Searching for the best lower bound from a fixed number of operators: 8 electrons in 6 orbitals of diazirine

Diazirine (CH₂N₂, SMILES C1N=N1, with its heavy atoms numbered from the left). Bond lengths in Å: C–N2 1.44; N2–N3 1.22. We keep 8 electrons in 6 localized RHF/cc-pVDZ orbitals, and freeze the other 14. Filled in the mean field: 1 = σ(C–N2), 2 = sp(N2), 3 = sp(N3), 4 = π(N2–N3). Empty: 5 = π*(N2–N3), 6 = σ*(C–N2).

Let a_p and b_p remove an up and a down electron from orbital p, and E_pq = a_p†a_q + b_p†b_q. Then H = Σ h_pq E_pq + ½ Σ (pq|rs) (E_pq E_rs − δ_qr E_ps) is defined by these rounded integrals, with h_pq = h_qp and (pq|rs) = (qp|rs) = (rs|pq). Any others are set to zero. That can drop small repulsion integrals, apart from their mean field, which we add to h. With that and the rounding, this H is only a model of the active space. Energies are in millihartree.
h11 = −3945, h22 = −3917, h33 = −3556, h44 = −3776, h55 = −3575, h66 = −3042, h12 = −155, h13 = 136, h16 = 510, h23 = 14, h26 = 35, h36 = 9, h45 = −178
(11|11) = 698, (11|22) = 504, (11|33) = 306, (11|44) = 454, (11|55) = 460, (11|66) = 634, (22|22) = 778, (22|33) = 284, (22|44) = 468, (22|55) = 512, (22|66) = 500, (33|33) = 778, (33|44) = 468, (33|55) = 512, (33|66) = 305, (44|44) = 540, (44|55) = 548, (44|66) = 440, (55|55) = 587, (55|66) = 449, (66|66) = 629
(12|12) = 35, (14|14) = 20, (15|15) = 17, (16|16) = 166, (24|24) = 39, (25|25) = 60, (26|26) = 47, (34|34) = 39, (35|35) = 60, (45|45) = 171, (46|46) = 12, (56|56) = 15
(11|12) = 39, (11|13) = −26, (11|16) = −45, (11|26) = −53, (11|36) = 11, (11|45) = 98, (22|12) = 13, (22|13) = −12, (22|16) = −162, (22|26) = 29, (22|45) = 164, (33|12) = −12, (33|13) = 9, (33|16) = −16, (33|26) = 6, (33|36) = −24, (33|45) = −164, (44|13) = −14, (44|16) = −78, (44|23) = −5, (55|12) = 8, (55|13) = −10, (55|16) = −97, (55|23) = −5, (66|12) = 19, (66|13) = −21, (66|16) = −23, (66|26) = −38, (66|36) = 10, (66|45) = 89
(12|16) = −22, (12|26) = −35, (12|45) = 17, (13|16) = 7, (13|45) = −9, (14|15) = 17, (14|24) = 11, (14|25) = 15, (14|35) = −6, (14|46) = −11, (14|56) = −14, (15|24) = 12, (15|25) = 15, (15|46) = −12, (15|56) = −15, (16|26) = −10, (16|36) = −5, (16|45) = −68, (24|25) = 47, (24|46) = −7, (24|56) = −9, (25|35) = −12, (25|46) = −9, (25|56) = −11, (34|35) = −47, (36|45) = 12, (46|56) = 12

E₀ is the lowest energy of this finite-basis H for 8 electrons with total spin 0. ⟨H⟩ is linear in the moments γ_pq = ⟨E_pq⟩ and Γ(pq|rs) = ⟨E_pq E_rs⟩ − δ_qr γ_ps, the spin-free one- and two-electron reduced density matrices (RDMs). As H is real, we can take the state to be real, with γ_pq = γ_qp and Γ(pq|rs) = Γ(rs|pq) = Γ(qp|sr). Minimizing ⟨H⟩ over all values of the moments that meet a chosen set of necessary conditions is a semidefinite program, and gives a lower bound (the variational 2-RDM method, or bootstrap).

Our operators are the excitations E_pq, the triplet excitations M_pq = √6 b_p†a_q, the singlet pairs S_pq = b_q a_p + b_p a_q, the triplet pairs T_pq = √6 a_q a_p, the hole pairs S† and T†, and c_p = √2 a_p and c†. The square roots only clear fractions. Averaging a state over all directions of its spin leaves γ and Γ unchanged, so we always do so, for trial states too. Then γ and Γ determine the averages of our operators' products. Normal ordering gives
⟨E_pq†E_rs⟩ = δ_pr γ_qs + Γ(qp|rs)
⟨M_pq†M_rs⟩ = 3δ_pr γ_qs − Γ(qp|rs) − 2Γ(qs|rp)
⟨S_pq†S_rs⟩ = Γ(pr|qs) + Γ(ps|qr)
For holes, add 2δ_pq w_rs + 2δ_rs w_pq − δ_ps w_rq − δ_rq w_ps to each Γ(pq|rs), where w = δ − γ.

The N-representability conditions that we impose are:
- Sum rules, two for the number of electrons and one for the total spin: Σ γ_pp = 8, Σ_r Γ(pq|rr) = 7γ_pq and Σ_r Γ(pr|rq) = −2γ_pq.
- Box bounds: 0 ≤ γ_pp ≤ 2, 0 ≤ Γ(pp|qq) ≤ 4, and any other γ is within ±1 and Γ within ±2.
- ⟨A†A⟩ ≥ 0 for each single operator A above.
- The square O†O has ⟨O†O⟩ ≥ 0 for every real combination O of the operators in a chosen basis, so that their moment matrix ⟨A†B⟩ is positive semidefinite. It has a block for each type of operator, and the constant 1 counts as type E. Complete blocks give the P (S, T), Q (S†, T†) and G (E, M) conditions.

This H is small enough to diagonalize, so we do that first. To make a trial state, we take the main kets of the exact lowest state, and optimize and round their amplitudes. This trial state, which we don't normalize, gives an upper bound. In its kets, pq creates the singlet pair a_p†b_q† + a_q†b_p†, and pp creates a_p†b_p†.
ψ = 200|11 22 33 44⟩ − 41|11 22 33 55⟩ − 19|22 33 44 66⟩ − 8|11 22 44 55⟩ − 8|11 33 44 55⟩ − 5|11 33 44 66⟩ + 5|22 33 55 66⟩ + 4|16 22 33 45⟩ − 3|11 23 44 55⟩ − 3|12 33 44 66⟩ − 3|14 22 33 56⟩ + 2|11 25 33 46⟩ − 2|22 33 44 55⟩ − |11 22 36 45⟩ + |11 33 55 66⟩ − |16 22 44 55⟩
Its energy is U ≈ −17989.962, and its correlation energy, counted from its first ket, is 66. The orbitals hold 1.98, 1.99, 2.00, 1.92, 0.09 and 0.02 electrons. By the gap we mean U minus the lower bound, and by a gain or loss a rise or fall of the lower bound. We also solve with complete blocks beforehand, and use that bound and E₀ to judge our progress and decide when to stop.

We start with the operators that act only within orbitals {1, 4, 5, 6} or {2, 3}:
Complete blocks: c, c†
Block E: all but E12, E13, E21, E24, E25, E26, E31, E34, E35, E36, E42, E43, E52, E53, E62 and E63
Block M: all but M12, M13, M21, M24, M25, M26, M31, M34, M35, M36, M42, M43, M52, M53, M62 and M63
Block S: all but S12, S13, S24, S25, S26, S34, S35 and S36
Block S†: all but S12†, S13†, S24†, S25†, S26†, S34†, S35† and S36†
Block T: T14, T15, T16, T23, T45, T46, T56
Block T†: T14†, T15†, T16†, T23†, T45†, T46†, T56†
The bound is then −20511.

We may add 13 operators, and want the smallest gap. We first choose them greedily. At each step we look for single operators or small groups that would rule out the current minimizer, and shortlist them, mainly by cheap estimates that use ψ. We try each candidate by solving again, and keep the one that raises the bound most per operator. Those that we show or work through are picked afterwards: the winner, and a sample that favours large gains and violations. Choices are made before rounding, and ties or very near ties are broken arbitrarily. Gains, losses and computed bounds follow from the rounded gaps, so a very small gain or loss shows as zero. Moments, matrix entries, weights and other diagnostics are each rounded from unrounded values, so they can disagree in the last digits, or show as zero when small. Numbers are computed in floating point unless they are called proved. Proved bounds are rounded outwards, and the windows between them come from the printed numbers, as do percentages. By the minimizer we mean the optimal moments, taken near their analytic centre if they aren't unique.

In tables, O combines the new operators, and perhaps some already in the basis, so that its square has a negative average at the minimizer.

Steps 1 to 6, showing only what we keep:
step | gap | add | O | ⟨O†O⟩ | in ψ | gain
1 | 2521 | M12 | M12 − 0.7 M11 + 0.7 M16 | −18 | 0.1 | 698
2 | 1823 | M26 | M22 − M26 | −13 | <0.1 | 561
3 | 1262 | E31 | E31 − 0.7 E11 + 0.7 E33 | −5.5 | 0.03 | 338
4 | 924 | E36 | E36 + 0.7 E45 + 0.7 E66 | −5.4 | 0.07 | 318
5 | 606 | M25 | M25 + M46 | −12 | <0.1 | 303
6 | 303 | M24 | M24 + M46 | −12 | <0.1 | 187

The dual solution is a certificate: it writes ⟨H⟩ as the bound plus nonnegative terms, such as weighted squares. A term's slack is its value in ψ, so the slacks add up to the gap and show where the bound, or ψ, falls short. In a tight certificate, an operator's square can therefore have a large weight only if the operator nearly annihilates ψ. A certificate's split into squares isn't unique, so squares that we quote in different places can come from different splits.

Step 7. The gap is 116.0. We try 25 candidates, and show 8.
Terms with most slack, taking at most one from each block: 12(2 − Γ(14|53)) has 24; 12(2 − Γ(14|35)) has 24.
The off-diagonal moments that lower the minimizer's energy most, relative to ψ, are Γ(16|16) = −0.38 (−0.19 in ψ; coefficient 166 in ⟨H⟩, counting every term with this moment), γ12 = 0.09 (0.00 in ψ; coefficient −310 in ⟨H⟩), Γ(11|26) = 0.24 (0.00 in ψ; coefficient −106 in ⟨H⟩) and Γ(45|54) = −0.15 (−0.01 in ψ; coefficient 171 in ⟨H⟩).
add | O | ⟨O†O⟩ | in ψ | gain
E12 | E12 − 0.8 E33 + 0.7 E22 | −0.64 | 0.064 | 19.3
E35 | E14 − E35 | −3.8 | 0.03 | 46.4
M13 | M13 + M45 | −7.8 | 0.31 | 39.8
M31 | M31 + 0.6 M54 | −3.0 | 2.1 | 41.2
M43 | M15 + M43 | −7.5 | 0.26 | 11.8
S26 | S26 − 0.8 S66 − 0.3 S11 | −0.27 | 0.22 | 9.9
S34† | S15† − S34† | −4.4 | 0.02 | 25.9
T34† | T15† + T34† | −3.3 | 0.06 | 19.6
We keep E35, which moves an electron from π*(N2–N3) to sp(N3). Since E35 puts an electron into the nearly full sp(N3), it nearly annihilates ψ, and its square averages to only 0.0036 there. The new certificate has E35 in the square of E35 − 0.5 E14 − 0.5 E41, with weight 12, and its cross terms with E35 supply all of the coefficient −12 of Γ(14|53) in ⟨H⟩.

Step 8. The gap is 69.6. We try 24 candidates, and show 10.
Terms with most slack: the square of M12 − 0.64 M55 − 0.51 M44 − 0.46 M22 + … with weight 70 has 15; the square of E16 − 0.96 E22 − 0.66 E45 + 4.05 + … with weight 130 has 11; the square of S22† + 0.62 S33† − 0.44 S23† − 0.38 S16† + … with weight 53 has 8.
Off the diagonal, the energy is lowered most by Γ(16|16) = −0.39 (−0.19 in ψ; coefficient 166 in ⟨H⟩), γ12 = 0.09 (0.00 in ψ; coefficient −310 in ⟨H⟩) and Γ(11|26) = 0.25 (0.00 in ψ; coefficient −106 in ⟨H⟩).
The minimizer has Γ(12|16) = 0.36 (0.00 in ψ; coefficient −44 in ⟨H⟩), γ11 = 1.90, γ66 = 0.12, Γ(11|22) = 3.64, Γ(11|66) = 0.05, Γ(12|21) = −1.83 and Γ(16|61) = −0.03. For O = M16 + M21,
⟨O†O⟩ = [3γ66 − 2Γ(11|66) − Γ(16|61)] + [3γ11 − 2Γ(11|22) − Γ(12|21)] − 6Γ(12|16) = 0.29 + 0.25 − 2.16 = −1.62, against 0.07 in ψ.
Adding M21 gains 31.7.
Other candidates:
add | O | ⟨O†O⟩ | in ψ | gain
E21 | E16 − E21 | −0.56 | 0.030 | 31.6
E24 | E15 + 0.9 E24 | −0.35 | 0.006 | 4.1
E25 | E25 + E41 | −1.0 | 0.09 | 18.1
E42 | E15 − 0.8 E42 | −0.37 | 0.055 | 6.4
M13 | M23 + 0.9 M13 | −1.2 | 0.05 | 17.0
S12† | S12† + S45† | −0.65 | 0.007 | 37.3
T12† | T12† + T45† | −1.8 | <0.01 | 18.9
T24† | T24† − 0.2 T56† | −0.30 | 0.20 | 10.7
T25† | T14† − T25† | −0.70 | 0.011 | 8.0
We keep S12†, which puts a singlet pair into σ(C–N2) and sp(N2). Since S12† puts an electron into the nearly full sp(N2), it nearly annihilates ψ, and its square averages to only 0.0008 there. The new certificate has S12† in the square of S12† − 0.9 S16† + 0.47 S22† + 0.06 S11† + …, with weight 128, and its cross terms with S12† supply −275 of the coefficient −310 of γ12 in ⟨H⟩.

Steps 9 to 13, showing only what we keep:
step | gap | add | O | ⟨O†O⟩ | in ψ | gain
9 | 32.3 | E26 | E26 + 0.6 E45 + 0.4 E54 | −0.40 | 0.14 | 10.1
10 | 22.16 | M21 | M21 + 0.9 M16 | −0.48 | 0.061 | 5.59
11 | 16.57 | M31 | M44 + 0.9 M31 | −0.16 | 0.021 | 3.29
12 | 13.28 | S25† | S25† − 0.5 S46† | −0.024 | 0.014 | 2.19
13 | 11.09 | S24† | S24† − 0.1 S56† | −0.016 | 0.015 | 1.73

With 13 operators added, the bound is −17999.32 and the gap is 9.36.

Later choices can make earlier ones redundant, so we next try swaps. We take out each of the added operators in turn, try up to 20 likely others in its place, and list the best of them. For up to seven rounds we make the best swap, unless it gains very little. After the first round, a table may show only the best swap and a random sample of the others.

Swap 1. The gap is 9.36.
Slack in each block or other part of the certificate, leaving out any that rounds to zero: single operators 0.1, E 4.0, M 2.6, S 0.4, S† 2.2, T† 0.1.
take out | gap without it | put in | gap then
E26 | 18.77 | E62 | 11.22
E31 | 63.7 | E13 | 11.23
E35 | 34.5 | E53 | 13.24
E36 | 267.7 | E63 | 55.5
M12 | 11.66 | E62 | 9.67
M21 | 13.47 | S26† | 9.56
M24 | 55.5 | S26† | 8.98
M25 | 72.6 | E25 | 9.28
M26 | 10.80 | E62 | 9.18
M31 | 12.48 | S34† | 9.79
S12† | 17.74 | M42 | 14.42
S24† | 11.09 | M62 | 9.84
S25† | 11.73 | E62 | 10.25
Without M24, the minimizer has Γ(24|64) = 2 (0.00 in ψ; coefficient −14 in ⟨H⟩), γ22 = 1.98, γ44 = 1.91, γ66 = 0.03, Γ(22|66) = 0.05, Γ(26|62) = −0.03 and Γ(44|44) = 1.91. For O = S26† − S44†,
⟨O†O⟩ = [2 − γ22 − γ66 + Γ(22|66) + Γ(26|62)] + [4 − 4γ44 + 2Γ(44|44)] − 4Γ(24|64) = 0.01 + 0.18 − 8.00 = −7.81, against 0.16 in ψ.
We swap M24 for S26†.

Swap 2. The gap is 8.98.
Terms with most slack: the square of E16 − 0.74 E22 − 0.72 E45 + 3.37 + … with weight 199 has 1.4; the square of S33† + 0.83 S22† + 0.5 S12† − 0.45 S23† + … with weight 104 has 1.0; the square of M22 + 0.92 M12 − 0.82 M11 − 0.68 M66 + … with weight 26 has 0.7.
Off the diagonal, the energy is lowered most by Γ(16|22) = 0.026 (0.001 in ψ; coefficient −324 in ⟨H⟩), Γ(11|26) = 0.04 (0.00 in ψ; coefficient −106 in ⟨H⟩), Γ(33|45) = 0.011 (0.000 in ψ; coefficient −328 in ⟨H⟩) and Γ(16|45) = 0.131 (0.106 in ψ; coefficient −136 in ⟨H⟩).
take out | gap without it | put in | gap then
E26 | 18.69 | E62 | 11.58
E36 | 267.3 | E63 | 55.3
M12 | 10.35 | E62 | 8.64
M21 | 11.99 | T25† | 9.33
M26 | 9.38 | E62 | 8.06
S26† | 55.5 | E24 | 9.04
Without M26, the minimizer has Γ(16|16) = −0.209 (−0.189 in ψ; coefficient 166 in ⟨H⟩) and Γ(16|26) = 0.07 (0.03 in ψ; coefficient −20 in ⟨H⟩). For A = E16, B = E61, C = E54 and D = E62,
⟨A†A⟩ = γ66 + Γ(16|61) = 0.0309
⟨A†B⟩ = Γ(16|16) = −0.2086, ⟨B†B⟩ = γ11 + Γ(16|61) = 1.97
⟨A†C⟩ = Γ(16|45) = 0.1258, ⟨B†C⟩ = Γ(16|54) = −0.039, ⟨C†C⟩ = γ44 + Γ(45|54) = 1.90
⟨A†D⟩ = Γ(16|26) = 0.072, ⟨B†D⟩ = γ12 + Γ(16|62) = 0.00, ⟨C†D⟩ = Γ(26|54) = 0.01, ⟨D†D⟩ = γ22 + Γ(26|62) = 1.96
So O = A + 0.1B − 0.06C − 0.04D has ⟨O†O⟩ = −0.0015, against 0.0019 in ψ.
We swap M26 for E62.

Swap 3. The gap is 8.06.
take out | gap without it | put in | gap then
E62 | 9.38 | M62 | 8.59
M12 | 8.88 | E25 | 8.24
M25 | 20.71 | E25 | 7.55
M31 | 11.33 | S34† | 8.64
S24† | 16.99 | M26 | 9.69
Without M25, the minimizer has Γ(14|25) = −2 (0.00 in ψ; coefficient 30 in ⟨H⟩), γ11 = 1.97, γ55 = 0.11, Γ(14|41) = −1.89 and Γ(25|52) = −0.09. For O = E25 + E41,
⟨O†O⟩ = [γ55 + Γ(25|52)] + [γ11 + Γ(14|41)] + 2Γ(14|25) = 0.02 + 0.08 − 4.00 = −3.90, against 0.09 in ψ.
We swap M25 for E25.

Swap 4. The gap is 7.55.
take out | gap without it | put in | gap then
E25 | 20.71 | M25 | 8.06
E26 | 32.8 | M26 | 10.95
E31 | 62.0 | E13 | 9.64
E35 | 32.6 | E53 | 11.35
E36 | 265.8 | E63 | 53.8
E62 | 8.86 | M62 | 8.09
M12 | 8.27 | S34† | 7.59
M21 | 9.35 | T25† | 7.81
M31 | 10.77 | S34† | 8.00
S12† | 106.4 | E42 | 14.96
S24† | 10.44 | E52 | 9.13
S25† | 89.9 | T25† | 8.21
S26† | 73.2 | E24 | 8.69
These swaps would gain very little, if anything, so we stop.

A greedy search favours the blocks that it has already opened. So for each block that lacks more than 6 operators at the start, we also try filling it first, and using the others only once it stops gaining. In both stages we undo any last steps that gain little per operator. These are the operators picked, with the gap after each:
Block E first: E26 → 1880; E21 → 1345; E13 → 984; E36 → 640; E25 → 325; E24 → 78.2; E35 → 30.8; E12 → 23.12; E31 → 19.16; E52 → 15.87; E42 → 13.68; E62 → 11.88; E63 → 10.61.
Block M first: M12 → 1823; M26 → 1262; M31 → 937; M24 → 638; M25 → 438; M36 → 258.7; M34 → 158.1; M35 → 75.4; M21 → 52.7; M42 → 42.1; M13 → 35.3; M53 → 31.8; M52 → 27.46.
Block S first: S26 → 2039; S12 → 1628; S36 → 1394; S13 → 1161; S24 → 1030; S25 → 944; S34 → 897; E26 → 483; E36 → 349; E21 → 242.7; E31 → 105.7; E24 → 71.5; E35 → 45.9.
Block S† first: S26† → 2038; S12† → 1550; S13† → 1252; S36† → 998; S24† → 848; S25† → 744; S34† → 695; E26 → 286.6; E36 → 159.7; E31 → 91.1; E24 → 43.5; E35 → 18.47; M12 → 9.20.
Block T first: T26 → 2389; M12 → 1710; M26 → 1262; E31 → 924; E36 → 606; M25 → 286.5; M24 → 116.0; E35 → 69.6; S12† → 32.3; E26 → 22.16; M21 → 16.57; M31 → 13.28; S25† → 11.09.
Block T† first: T26† → 2385; M12 → 1706; M26 → 1252; E31 → 915; M24 → 596; E36 → 280.7; M25 → 108.0; E35 → 61.4; S12† → 31.3; M21 → 21.16; E52 → 16.14; M31 → 12.98; E25 → 11.32.
We also try a beam search, with a tighter shortlist. It extends each basis by only its most promising candidates, and keeps the best four such bases of each size, counting those with equal gaps as one. It picks these, with the gap after each: M12 → 1823; M26 → 1262; E31 → 924; E36 → 606; M25 → 303; M24 → 116.0; E35 → 69.6; S12† → 32.3; E26 → 22.16; S26† → 17.33; S25† → 13.76; S34† → 11.16; S24† → 9.56.

We can also work downwards, by completing blocks and then repeatedly dropping the new operators that the certificate needs least, until few enough are left:
blocks completed | new operators | gap with them all | left after pruning | gap
all | 64 | 3.22 | E26, E36, E62, M35, S12†, S13†, S24†, S25†, S26†, S34†, S35†, T34†, T35† | 96.4
We also try completing block E or block M, but even that doesn't beat the greedy choice, so we don't prune them.

The best choice that we kept is E25, E26, E31, E35, E36, E62, M12, M21, M31, S12†, S24†, S25† and S26†, with a gap of 7.55 against the greedy 9.36. It has 10 operators in common with the greedy choice.

Completing every block, which gives all of P, Q and G, would leave a gap of 3.22. Adding the T1 and T2 conditions as well, ⟨O†O + OO†⟩ ≥ 0 for every cubic O, would leave 0.598.

The sum-of-squares certificate for the conditions that we chose, rounded to rational numbers and verified in exact arithmetic, proves E₀ ≥ −17997.52. These are some of its main squares:
weight | operator | slack
363 | E16 − 0.22 E22 − 0.18 E26 + 0.66 + … | 0.6
248 | E11 + E66 + 0.74 E45 − 4.05 + … | 0.8
193 | S22† + 0.5 S12† + 0.13 S11† + 0.12 S45† + … | 0.4
102 | E45 + 0.59 E22 + 0.35 E55 − 1.84 + … | 0.5
101 | M22 + 0.8 M55 + 0.79 M44 + 0.61 M11 + … | 0.2
19 | M45 + 0.59 M32 − 0.54 M11 − 0.36 M44 + … | 0.2
The sum E11 + E66 counts the electrons in σ(C–N2) and σ*(C–N2) together, and that number fluctuates much less than its parts: its variance is 0.0037 in ψ, against 0.040 for E11 alone.

With the trial state, we have proved −17997.52 ≤ E₀ ≤ −17989.96, a window of 7.56, or 11% of ψ's correlation energy. Our earlier diagonalization gave E₀ ≈ −17990.49, so the lower bound is off by 7.03 and the upper by 0.53.